A three-state model of the occupation of π₄ in isoxazole, bounded by hand

Isoxazole, C₃H₃NO, is the planar ring O–N–CH–CH–CH, numbered 1 to 5 in that order. The ring atoms lie on a circle in the yz plane, with z pointing from its centre to O1 and numbers increasing from +z towards +y, and outside bonds are radial. It has O1–N2 = 1.38, N2–C3 = 1.31, C3–C4 = 1.43, C4–C5 = 1.37, C5–O1 = 1.33 and C–H = 1.09 Å. Take the Coulomb Hamiltonian Ĥ of 6 π electrons (30 more are frozen) in 5 orbitals: π₁² π₂² π₃² of Hartree–Fock (RHF) in cc-pVDZ, and the 2 virtual π combinations closest to the STO-3G space. A is the occupation of π₄, the number of electrons in that orbital.

Keep only the RHF determinant Φ and the normalized parts π₃² → π₄² of ĤΦ and π₂² → π₄² of ĤΦ. In that order, rounding defines a finite model. With rows separated by semicolons, the energy above Φ's, in 0.01 Eh, is
H = [0, 8, 8; 8, 66, 5; 8, 5, 78],
and A = 0.1B, with
B = [0, 0, 0; 0, 20, 0; 0, 0, 20].
Enclose ⟨B⟩ in the lowest eigenvector ψ of H, whose eigenvalue is E₀. Bounds are rounded outwards.

The bounds on s² and 2sΔ, and the second proof's energy U, are rounded up before they are used. Widths and the percentage come from the printed numbers.

Without its first row and column, H has Gershgorin discs that start at 66 − 5 = 61 and 78 − 5 = 73. By interlacing, its second eigenvalue is at least β = 61. The discs of B give 0 ≤ B ≤ 20. A trial vector with mean energy U and variance σ² is within an angle of ψ whose sine s obeys s² ≤ σ²/(σ² + (β − U)²). If B has mean b and variance Δ² in it, splitting ψ along and across it gives b − 2sΔ − s²(b − 0) ≤ ⟨B⟩ ≤ b + 2sΔ + s²(20 − b).

Φ itself has U = b = 0, σ² = 8² + 8² = 128 and Δ² = 0. So s² ≤ 128/(128 + 61²) ≈ 0.0333, 2sΔ ≤ 0, and ⟨B⟩ lies in [0.00, 0.67].

First-order perturbation theory gives (1, −8/66, −8/78), and 20 times that rounds to v = (20, −2, −2). Then v·v = 408, Hv = (−32, 18, −6) and Bv = (0, −40, −40), so U = −664/408 ≈ −1.627451, σ² = 1384/408 − U² ≈ 0.74356, b = 160/408 ≈ 0.392 and Δ² = 3200/408 − b² ≈ 7.689. So s² ≤ 0.74356/(0.74356 + 62.627²) ≈ 0.000190, 2sΔ ≤ 0.0765, and ⟨B⟩ lies in [0.31, 0.48].

Correcting each entry but the first by its residual over H_ii − U gives (20, −2 − 14.7/67.6, −2 + 9.3/79.6), and 5 times that rounds to v = (100, −11, −9). Then v·v = 10202, Hv = (−160, 29, 43) and Bv = (0, −220, −180), so U = −16706/10202 ≈ −1.6375221, σ² = 28290/10202 − U² ≈ 0.091507, b = 4040/10202 ≈ 0.396 and Δ² = 80800/10202 − b² ≈ 7.763. So s² ≤ 0.091507/(0.091507 + 62.638²) ≈ 2.34×10⁻⁵, 2sΔ ≤ 0.0270, and ⟨B⟩ lies in [0.368, 0.424].

Correcting each entry but the first by its residual over H_ii − U gives (100, −11 − 11/67.6, −9 − 28.3/79.6), and 5 times that rounds to v = (500, −56, −47). Then v·v = 255345, Hv = (−824, 69, 54) and Bv = (0, −1120, −940), so U = −418402/255345 ≈ −1.63857526, σ² = 686653/255345 − U² ≈ 0.0041898, b = 106900/255345 ≈ 0.419 and Δ² = 2138000/255345 − b² ≈ 8.198. So s² ≤ 0.0041898/(0.0041898 + 62.639²) ≈ 1.07×10⁻⁶, 2sΔ ≤ 0.00593, and ⟨B⟩ lies in [0.412, 0.425].

A second proof needs no gap. If H + λB − L is positive, its mean in ψ gives λ⟨B⟩ ≥ L − E₀ ≥ L − U, with U = −1.63857 from the last v. Each L is just under the lowest eigenvalue of H + λB, found numerically, at the best of 12 round λ of each sign. For λ = 0.02 and L = −1.6304 that matrix is [1.6304, 8, 8; 8, 68.0304, 5; 8, 5, 80.0304]. Eliminating from the last row up, exactly but shown rounded, leaves [0.830704, 7.50019; 7.50019, 67.718019], and finally 0.830704 − 7.50019²/67.718019 ≈ 1×10⁻⁵. All pivots are positive, so ⟨B⟩ ≥ (−1.6304 + 1.63857)/0.02 = 0.4085.

For λ = −0.02 and L = −1.64696 that matrix is [1.64696, 8, 8; 8, 67.24696, 5; 8, 5, 79.24696]. Eliminating from the last row up, exactly but shown rounded, leaves [0.839358, 7.495249; 7.495249, 66.93149], and finally 0.839358 − 7.495249²/66.93149 ≈ 1×10⁻⁵. All pivots are positive, so ⟨B⟩ ≤ (−1.64696 + 1.63857)/(−0.02) = 0.4195.

The second proof's interval is about as wide as the overlap of the first's intervals. Together they put ⟨B⟩ in [0.412, 0.4195], and this model's ⟨A⟩ in [0.0412, 0.04195]. Diagonalization (uncertified) gives E₀ = −1.63863, a second eigenvalue of 64.5 against β = 61, and ⟨B⟩ = 0.414, of whose size the width is 1.8%. With all ¹A′ states of these orbitals, ⟨A⟩ would be 0.08; the bounds cover neither the truncation nor the rounding.